Bounds on the charge gap of [10]annulene in the Hubbard model

The molecule is C₁₀H₁₀, with the SMILES C1=CC=CC=CC=CC=C1. Its 10 carbons, numbered in that order, have one π orbital each, and the 10 bonds are 1–2–…–10 and 1–10. The Hamiltonian is H = −t Σ hᵢⱼ + U Σ nᵢ↑nᵢ↓, where hᵢⱼ = Σσ (c†ᵢσ cⱼσ + h.c.) hops along a bond. Here t = 1 and U = 3, so energies are in units of t.

E(N) is the lowest energy of this finite lattice model with N π electrons and any spin. We bound Δ = E(11) + E(9) − 2E(10), the model's ionization energy less its electron affinity.

Bounds are rounded outwards (lower ones down, upper ones up). Differences and percentages come from the printed numbers.

The Hückel levels are ±2, ±1.618 (twice) and ±0.618 (twice), so 10 free electrons close a shell below a gap of 1.236. The graph is bipartite, so particle–hole symmetry gives E(11) = E(9) + 3.

energy | N = 9 | N = 10 | N = 11 | second difference
free electrons | −12.326 | −12.944 | −12.326 | 1.236
least interaction energy | 0 | 0 | 3 | 3
best determinant found (upper bounds) | −6.546 | −5.960 | −3.546 | 1.828
Lanczos vector (upper bounds) | −7.782 | −7.046 | −4.782 | 1.528

The Lanczos vectors have spins 1/2, 0 and 1/2. To prove Δ > 0, lower bounds on E(9) and E(11) must add up to more than 2×(−7.046) = −14.092. For each N we minimize ⟨H⟩ over moments for which ⟨A†B⟩ is a positive semidefinite matrix and ⟨A†(Σnᵢ − N)⟩ = 0, averaging over the 20 permutations of the atoms that preserve H, and verify the dual solution in interval arithmetic. For N = 9 and 11 every multiplet has a member with total Sᶻ = ½, so that is fixed too. Rung 0 draws A and B from 1, cᵢσ, nᵢ, nᵢ↑nᵢ↓, cᵢ↑cᵢ↓ and the spins Sᵢ, and each later rung adds a family, all together with adjoints, spin-rotated images and i ↔ j.

rung | added | most moments | seconds | E(9) ≥ | E(10) ≥ | E(11) ≥ | Δ ≥ | Δ ≤
0 | – | 53 | 0.4 | −12.327 | −12.945 | −9.327 | −7.562 | 13.326
1 | nᵢ↓cᵢ↑ on the 10 atoms | 73 | 0.4 | −8.755 | −7.793 | −5.755 | −0.418 | 3.022
2 | Sᶻᵢcⱼ↑ + S⁻ᵢcⱼ↓ on the 10 bonds | 134 | 0.8 | −8.333 | −7.426 | −5.333 | 0.426 | 2.288
3 | Sᶻᵢcₖ↑ + S⁻ᵢcₖ↓ on the 10 pairs i, k two bonds apart | 231 | 1.8 | −8.230 | −7.323 | −5.230 | 0.632 | 2.082
4 | nᵢcⱼ↑ on the 10 bonds | 347 | 4.2 | −8.185 | −7.306 | −5.185 | 0.722 | 2.048
5 | c†c and cc on all 45 pairs (the D, Q and G conditions) | 714 | 27 | −8.082 | −7.244 | −5.082 | 0.928 | 1.924
6 | c†ⱼ↓cᵢ↑cᵢ↓ on the 10 bonds | 841 | 32 | −8.010 | −7.212 | −5.010 | 1.072 | 1.860
7 | the spin-½ parts of c†cc, one factor per atom, on the 10 connected triples | 1370 | 80 | −7.947 | −7.157 | −4.947 | 1.198 | 1.750

Rung 2 is the first to prove Δ > 0. By the last, 10 electrons are favoured over both 9 and 11 for every chemical potential between −7.046 + 7.947 = 0.901 and −4.947 + 7.046 = 2.099. Rung 7 shows that the determinants' 1.828 is too high. The last brackets on the three energies are 0.165, 0.111 and 0.165 wide, which makes that on Δ 0.552 wide, or 36% of the trial states' |Δ|.

Rung 7 gives these bounds when it is told less about the sector.

rung 7 with | E(9) ≥ | E(10) ≥ | E(11) ≥ | Δ ≥ | Δ ≤
no condition on Sᶻ | −7.989 | −7.157 | −4.989 | 1.114 | 1.750
only ⟨Σnᵢ⟩ = N | −7.992 | −7.157 | −4.992 | 1.108 | 1.750

These are some of the last rung's uncertified moments, with the symmetry-averaged trial states' in brackets.

moment | N = 9 | N = 10 | N = 11
⟨n₁⟩ | 0.900 (0.900) | 1.000 (1.000) | 1.100 (1.100)
Σ⟨nᵢ↑nᵢ↓⟩ | 0.972 (1.056) | 1.329 (1.395) | 1.972 (2.056)

For other values of U rung 7 gives:

U | E(9) | E(10) | E(11) | Δ ≥ | trial Δ | Δ ≤
1 | [−10.511, −10.491] | [−10.623, −10.614] | [−9.511, −9.491] | 1.206 | 1.246 | 1.264
2 | [−9.063, −8.982] | [−8.684, −8.638] | [−7.063, −6.982] | 1.150 | 1.312 | 1.404
4 | [−7.094, −6.853] | [−5.993, −5.834] | [−3.094, −2.853] | 1.480 | 1.962 | 2.280
8 | [−5.134, −4.803] | [−3.481, −3.314] | [2.866, 3.197] | 4.360 | 5.022 | 5.356
16 | [−3.695, −3.459] | [−1.829, −1.727] | [12.305, 12.541] | 12.064 | 12.536 | 12.740